Raising a 2-RDM bound without knowing the answer: 6 electrons in 6 orbitals of the molecule C1CN2OC12 with its C2–N bond stretched to 1.70 Å

The molecule C₃H₅NO (SMILES C1CN2OC12, with its heavy atoms numbered from the left), with its C2–N bond stretched from 1.49 to 1.70 Å. Bond lengths in Å: N–O 1.40; C2–H9 1.08. We keep 6 electrons in 6 localized RHF/6-31G orbitals, and freeze the other 32. Filled in the mean field: 1 = σ(N–O), 2 = σ(C2–H9), 3 = σ(C2–N). Empty: 4 = σ*(C2–N), 5 = σ*(N–O), 6 = σ*(C2–H9).

H = Σ h_pq E_pq + ½ Σ (pq|rs)(E_pq E_rs − δ_qr E_ps), where E_pq = a_p†a_q + b_p†b_q, and a and b annihilate up and down electrons. Our bounds are for this finite model, defined by these rounded integrals, with h_pq = h_qp, (pq|rs) = (qp|rs) = (rs|pq) and all others zero. Repulsion integrals under 10 were replaced by their mean field. All energies are in millihartree.
h11 = −2962, h22 = −2613, h33 = −2880, h44 = −2248, h55 = −2116, h66 = −1683, h12 = −17, h13 = −169, h14 = 54, h15 = −193, h16 = 13, h23 = −129, h24 = −103, h25 = 11, h26 = −173, h34 = 94, h35 = −53, h36 = −35, h45 = 49, h46 = −66, h56 = −28
(11|11) = 735, (11|22) = 234, (11|33) = 427, (11|44) = 390, (11|55) = 680, (11|66) = 229, (22|22) = 698, (22|33) = 374, (22|44) = 423, (22|55) = 234, (22|66) = 643, (33|33) = 646, (33|44) = 581, (33|55) = 466, (33|66) = 368, (44|44) = 585, (44|55) = 427, (44|66) = 419, (55|55) = 693, (55|66) = 230, (66|66) = 644
(13|13) = 19, (14|14) = 14, (15|15) = 202, (23|23) = 15, (24|24) = 27, (26|26) = 158, (34|34) = 171, (35|35) = 23, (36|36) = 12, (45|45) = 21, (46|46) = 22
(11|13) = 32, (11|14) = 16, (11|15) = −46, (11|16) = −13, (11|23) = 12, (11|24) = 19, (11|26) = 19, (11|34) = −114, (11|35) = 26, (11|45) = −18, (11|46) = 13, (22|14) = −21, (22|15) = 18, (22|25) = −11, (22|34) = 105, (22|36) = 23, (33|13) = 17, (33|14) = −23, (33|15) = 111, (33|23) = 25, (33|24) = 33, (33|26) = 73, (33|34) = −67, (33|46) = 18, (44|14) = −21, (44|15) = 94, (44|23) = 18, (44|24) = 22, (44|26) = 97, (55|13) = 24, (55|14) = 16, (55|15) = 13, (55|16) = −12, (55|23) = 10, (55|24) = 19, (55|26) = 23, (55|34) = −143, (55|35) = 15, (55|46) = 14, (66|14) = −21, (66|15) = 18, (66|25) = −10, (66|26) = −15, (66|34) = 104, (66|36) = 19
(13|14) = −11, (13|34) = −18, (13|35) = 19, (13|45) = −16, (14|15) = −14, (14|35) = −13, (14|45) = 11, (15|34) = −60, (15|45) = 19, (23|24) = 19, (23|26) = 10, (23|36) = 10, (23|46) = 15, (24|36) = 13, (24|46) = 21, (26|34) = 40, (35|45) = −20, (36|46) = 15

We want a good lower bound on the energy E of the lowest singlet, and will compare with a trial state only at the end. The variational 2-RDM (two-electron reduced density matrix) lower bound, or bootstrap, is a semidefinite program. Its unknowns are the one- and two-body moments (expectation values), and it minimizes ⟨H⟩ under conditions that the true state meets. The moments that it finds, the minimizer, need not be those of any state. They can be taken real, and averaged over spin rotations. We start with the sum rules ⟨N⟩ = 6, ⟨E_pq N⟩ = 6⟨E_pq⟩ and ⟨S²⟩ = 0, and with ⟨O†O⟩ ≥ 0 for every O that removes two electrons (the P condition), adds two (Q) or moves one (G). At each step we try further conditions, going on to larger ones, up to a limit, if none gains much. We shortlist them by their results, and from that list keep the cheapest that gains at least two thirds as much as the best.

For orbital 1, say, α1 = a1†a1, β1 = b1†b1, α1′ = 1 − α1, n1 = E11, m1 = 2 − n1, S1 is its spin, and z1 and s1 project on zero and single occupation. Numbers are computed in floating point unless they are called proved. Proved bounds are rounded outwards. Unproved energies and gains can be off by 1 in their last digit, as we round them so that they add up. Working uses the printed numbers, an expectation value given without working uses the unrounded moments, and a 0 may be a small number rounded.

Step 1. P, Q and G give −10830.710. We show a few of the moments, rounded, in units of 10⁻⁴.
moment | meaning | minimizer
n4 | electrons in σ*(C2–N) | 440
m3 | holes in σ(C2–N) | 439
n5 | electrons in σ*(N–O) | 290
m3n4 | holes in σ(C2–N) times electrons in σ*(C2–N) | 844
m1n5 | holes in σ(N–O) times electrons in σ*(N–O) | 549
m2n6 | holes in σ(C2–H9) times electrons in σ*(C2–H9) | 365
S1·S3 | spin correlation of σ(N–O) and σ(C2–N) | −21
S3·S4 | spin correlation of σ(C2–N) and σ*(C2–N) | −20
S1·S4 | spin correlation of σ(N–O) and σ*(C2–N) | 15
E43² | a pair from σ(C2–N) to σ*(C2–N) | −2748
E51² | a pair from σ(N–O) to σ*(N–O) | −2233
E62² | a pair from σ(C2–H9) to σ*(C2–H9) | −1828

Erdahl's T1 condition is ⟨O†O + OO†⟩ ≥ 0 for any sum O of products of three annihilators. The three-body terms cancel. T2 is like T1, but for products of a creator followed by two annihilators. The negative eigenvalues of the whole T1 matrix, over spin orbitals, add up to −724 in those units, with most weight on products of the orbitals 246 (15%), 135 (15%), 345 (9%) and 234 (6%). Those of T2 add up to −3462, led by 4†15 (5%), 3†26 (5%), 4†34 (4%) and 3†34 (4%).

To find the numbered tests, we scan thousands of simple inequalities at the minimizer, and pick a few that it breaks, favouring short ones with a large estimated gain.

(1) W = S1·S5 − 2 S3·S5 vanishes unless σ*(N–O) has an unpaired electron. If only orbital 1 has one too, W ≥ −¾, and if only 3 has, W ≥ −½. If both have, W is −¼ in the quartet and ¼ ± ½√7 in the doublets. So, rounding down, W ≥ −(9/8) s5.
⟨(9/8) s5 + S1·S5 − 2 S3·S5⟩ = (9/8)(20) + (−15) − 2(14) = −20.5, which is impossible.

(2) The spin of σ*(N–O) can't pair fully with σ(N–O) and σ*(C2–N) at once. They have spin j ≤ 1, and its product with a spin ½ is at least −(j + 1)/2. So S5·(S1 + S4) ≥ −s5.
⟨s5 + S1·S5 + S4·S5⟩ = 20 + (−15) + (−14) = −9, which is impossible.

T2′ extends T2 by letting each of its two squares add its own single annihilators, on any of the same orbitals, to O. Braces limit O to some orbitals. Three sets in braces give the orbitals for each of O's three factors. Doublet or quartet limits O to that spin. We can ask that a few orbitals have a positive reduced density matrix, with only the electron numbers and spins that the other orbitals can complete. Its higher moments are new unknowns, shared with any other condition on those orbitals.
A condition's cost is its number of Lagrange multipliers: one for an equation or inequality, and r(r + 1)/2 for each spin block with r rows, which makes 2034 for P, Q and G. Its least eigenvalue is that of its matrix at the current minimizer, in the moments' units, with a row for each distinct product of operators. Its gain is the rise in the bound when we add it and solve again. A density matrix has a row for each allowed state. Higher moments are chosen to make the least eigenvalue as large as possible, even where kept conditions share them.
To search for good orbitals for a type of condition, we estimate the gains of many choices, solve with up to three of the most promising, and list the best. Other candidates may just take the orbitals of a numbered test. In all we solve with 18 conditions, and list 8.
condition | cost | least eigenvalue | gain
(2) alone | 1 | – | 0.059
quartet T2 on {1,4,5} | 45 | −15 | 0.316
quartet T2 on {2,3,5}†{2,6}{4,6} | 45 | −11 | 0.491
(2) for every choice of orbitals | 60 | – | 0.117
T2′ on {3,5} | 81 | −17 | 0.075
density matrix of {1,3,5} | 105 | −1.3 | 0.781
T2 on {4,5}†{1,3}{4,5} | 172 | −29 | 0.917
T1 on {2,3,4,6} | 220 | −23 | 1.385
We keep T1 on {2,3,4,6}, and the bound rises to −10829.325.

Step 2. From here on we mostly pick moments that have changed a lot, or that a test below depends on.
moment | meaning | last minimizer | minimizer
z1 | σ(N–O) empty | 129 | 132
m1n6 | holes in σ(N–O) times electrons in σ*(C2–H9) | 62 | 102
m2m3 | holes in σ(C2–H9) times holes in σ(C2–N) | 109 | 42
S3·S5 | spin correlation of σ(C2–N) and σ*(N–O) | 14 | 16
E63² | a pair from σ(C2–N) to σ*(C2–H9) | 125 | −103

The negative eigenvalues of T1 add up to −529, led by 345 (19%), 126 (13%), 135 (11%) and 145 (11%). Those of T2 add up to −2338, led by 1†34 (6%), 5†15 (5%), 4†15 (5%) and 3†15 (4%).

(3) The spin of σ(C2–N) can couple to σ*(N–O) only while that holds one electron, and S3·S5 is −¾ in a singlet and ¼ in a triplet. So S3·S5 ≤ ¼ s5.
⟨¼ s5 − S3·S5⟩ = ¼(21) − 16 = −10.75, which is impossible.

(4) X = α1′ + β2′ − β6 takes integer values, so X(X − 1) ≥ 0.
⟨½X(X − 1)⟩ = ⟨β6 + α1′β2′ − α1′β6 − β2′β6⟩ = 87 + 13 − 25 − 85 = −10, which is impossible.

(5) The spin of σ(N–O) can't pair fully with σ(C2–N) and σ*(N–O) at once. They have spin j ≤ 1. So S1·(S3 + S5) ≥ −s1.
⟨s1 + S1·S3 + S1·S5⟩ = 24 + (−20) + (−14) = −10, which is impossible.

We solve with 30 conditions, and list 12. From a long list like this one we also drop some at random, but never the best of all.
condition | cost | least eigenvalue | gain
density matrix of {3,5} | 15 | −5.9 | 0.097
(3) for every choice of orbitals | 30 | – | 0.117
quartet T2 on {1,3,5} | 45 | −12 | 0.205
(4) for every choice of orbitals | 60 | – | 0.038
(5) for every choice of orbitals | 60 | – | 0.111
density matrix of {1,3,5} | 105 | −1.6 | 0.581
quartet T2 on {3,5}†{1,4,5,6}{3,4,5,6} | 210 | −17 | 0.527
density matrices of all pairs | 225 | −5.9 | 0.129
T2 on {1,3,4,5}†{5}{1,3,4} | 378 | −27 | 0.722
T2′ on {1,3,5} | 606 | −24 | 0.272
T2 on {1,3,4,5}†{1,3}{4,5} | 664 | −29 | 0.930
T1 on {1,2,3,4,5} | 875 | −28 | 1.317
We keep T2 on {1,3,4,5}†{1,3}{4,5}, and the bound rises to −10828.395.

Step 3.
moment | meaning | last minimizer | minimizer
m1m3 | holes in σ(N–O) times holes in σ(C2–N) | 142 | 75
m3n5 | holes in σ(C2–N) times electrons in σ*(N–O) | 147 | 83
S2·S5 | spin correlation of σ(C2–H9) and σ*(N–O) | −6 | −12
E31 | an electron from σ(N–O) to σ(C2–N) | 33 | 51
E65 | an electron from σ*(N–O) to σ*(C2–H9) | 15 | 27

The negative eigenvalues of T1 add up to −415, led by 126 (11%), 345 (11%), 135 (9%) and 145 (8%). Those of T2 add up to −1811, led by 5†15 (4%), 5†26 (3%), 4†15 (3%) and 3†15 (3%).

(6) This tests the amplitude for moving an electron from σ(C2–H9) to σ*(N–O) with the T2 operators u = b5†a2a6, v = b2†a2a6, w = b5†a2a5 and x = b3†a3a6, writing (u,v) for ⟨u†v + vu†⟩.
(u,u) = ⟨α2β5′α6 + α2′β5α6′⟩ = ⟨α6 + α2′β5 − α2′α6 − β5α6⟩ = 88 + 20 − 85 − 21 = 2
(v,v) = ⟨α2β2′α6 + α2′β2α6′⟩ = ⟨α2′ − α2′β2′ − α2′α6 + β2′α6⟩ = 91 − 81 − 85 + 81 = 6
(w,w) = ⟨α2α5β5′ + α2′α5′β5⟩ = ⟨α5 − α2′α5 + α2′β5 − α5β5⟩ = 144 − 28 + 20 − 128 = 8
(x,x) = ⟨α3β3′α6 + α3′β3α6′⟩ = ⟨α3′ − α3′β3′ − α3′α6 + β3′α6⟩ = 214 − 188 − 9 + 12 = 29
(u,v) = ⟨b5†b2α2′ − b5†b2α6⟩ = −3 − 3 = −6
(u,w) = ⟨a6†a5 − a6†a5α2′ − a6†a5β5⟩ = 14 − 4 − 1 = 9
(u,x) = ⟨−a3†b5†b3a2⟩ = −4
(v,w) = ⟨−a6†b5†b2a5⟩ = −1
(v,x) = ⟨−a2†b3†b2a3⟩ = −8
(w,x) = 0
For O = 4u + 3v − 2w + x, (O,O) = 16(2) + 9(6) + 4(8) + 29 + 24(−6) − 16(9) + 8(−4) − 12(−1) + 6(−8) − 4(0) = −209, which is impossible.

The stability condition is ⟨[O†, [H, O]]⟩ ≥ 0 for every combination O of the E_pq, which keeps N and S and so can't lower the energy.
We solve with 26 conditions, and list 12.
condition | cost | least eigenvalue | gain
(6) with any coefficients | 10 | −7.6 | 0.023
density matrix of {1,4,5} | 105 | −0.28 | 0.077
T2′ on {1,4,5} | 606 | −1.9 | 0.025
stability condition | 666 | – | 0.000
density matrix of {2,3,5,6} | 860 | −0.57 | 0.171
density matrix of {1,3,4,5} | 860 | −0.27 | 0.506
T1 on {1,2,3,4,5} | 875 | −18 | 0.390
quartet T2 on {1,3,4,5,6} | 1275 | −18 | 0.373
T2 on {1,3,4,5}†{1,5}{1,3,4,5} | 1386 | −7.7 | 0.320
all of T1 | 2695 | −22 | 0.612
quartet T2 | 4095 | −23 | 0.619
T2 on {1,2,3,4,5}†{1,4,5}{1,2,3,4,5} | 6600 | −23 | 0.498
We keep the density matrix of {1,3,4,5}, and the bound rises to −10827.889.

Step 4.
moment | meaning | last minimizer | minimizer
n6 | electrons in σ*(C2–H9) | 175 | 174
m1m2 | holes in σ(N–O) times holes in σ(C2–H9) | 91 | 85
m1m3 | holes in σ(N–O) times holes in σ(C2–N) | 75 | 47
m3n5 | holes in σ(C2–N) times electrons in σ*(N–O) | 83 | 54
E41² | a pair from σ(N–O) to σ*(C2–N) | −66 | −142

The negative eigenvalues of T1 add up to −312, led by 126 (10%), 246 (9%), 135 (9%) and 125 (8%). Those of T2 add up to −1280, led by 5†15 (4%), 6†26 (3%), 3†26 (3%) and 5†26 (3%).

(7) This tests the amplitude for moving an electron from σ*(N–O) to σ*(C2–H9) with the T1 operators u = a1b2a6, v = a1a2b6 and w = a1b2a5.
(u,u) = ⟨α1β2α6 + α1′β2′α6′⟩ = ⟨α6 + α1′β2′ − α1′α6 − β2′α6⟩ = 87 + 18 − 25 − 81 = −1, which is already impossible
(v,v) = ⟨α1α2β6 + α1′α2′β6′⟩ = ⟨β6 + α1′α2′ − α1′β6 − α2′β6⟩ = 87 + 25 − 18 − 81 = 13
(w,w) = ⟨α1β2α5 + α1′β2′α5′⟩ = ⟨α5 + α1′β2′ − α1′α5 − β2′α5⟩ = 140 + 18 − 135 − 19 = 4
(u,v) = ⟨−a2†b6†b2a6⟩ = −4
(u,w) = ⟨a6†a5 − a6†a5α1′ − a6†a5β2′⟩ = 15 − 3 − 4 = 8
(v,w) = ⟨−a2†b6†b2a5⟩ = −1
For O = 2u + v − w, (O,O) = 4(−1) + 13 + 4 + 4(−4) − 4(8) − 2(−1) = −33, which is impossible.

condition | cost | least eigenvalue | gain
(7) with any coefficients | 6 | −6.4 | 0.008
T1 on {1}{2}{5,6} | 13 | −11 | 0.013
density matrices of all pairs | 225 | −4.9 | 0.002
all of T1 | 2695 | −17 | 0.271
quartet T2 | 4095 | −17 | 0.278
T2′ on {1,2,3,4,5} | 10455 | −29 | 0.174
all of T2′ | 30201 | −40 | 0.593
We keep all of T2′, and the bound rises to −10827.296.

We stop here, as the conditions have grown too costly.

How much is still missing? The bound has risen by 3.414, while the sum of T2's negative eigenvalues, in units of 10⁻⁴, has gone from −3462 to 0. But that sum can't see what T2 itself misses, so a small one doesn't mean a small gap. To know, we need an upper bound.
A configuration lists the number of electrons in each orbital. The upper bound comes from a trial state, here the lowest singlet eigenvector, at −10827.265. Its main configurations, with their weights rounded down, are 222000 95.7%, 220200 1.7%, 022020 1.1%, 202002 0.74%, 121110 0.24%, 211101 0.14%. So the gap was 3.445 and is now 0.031, with 99% of it closed.

These four additions cost 31945. Leaving out each addition in turn would lose 0.000, 0.000, 0.021 and 0.593. So T2 on {1,3,4,5}†{1,3}{4,5}, for one, could now be dropped. For comparison, P, Q and G would leave 0.519 with all of T1 at a cost of 2695, or 0.052 with all of T2′ at a cost of 30201.

For the conditions that we kept, the Lagrange multipliers write H as a constant plus terms with nonnegative expectation values (a sum-of-squares certificate, too long to print). Rounding them and the trial state, checking in exact arithmetic and rounding the result outwards proves −10827.296 ≤ E ≤ −10827.264.
Evaluating the certificate in the trial state shows where the remaining gap is, rounded so as to add up: 0.010 in G, 0.006 in the density matrix of {1,3,4,5} and 0.015 in all of T2′. The other conditions have under 0.001 each.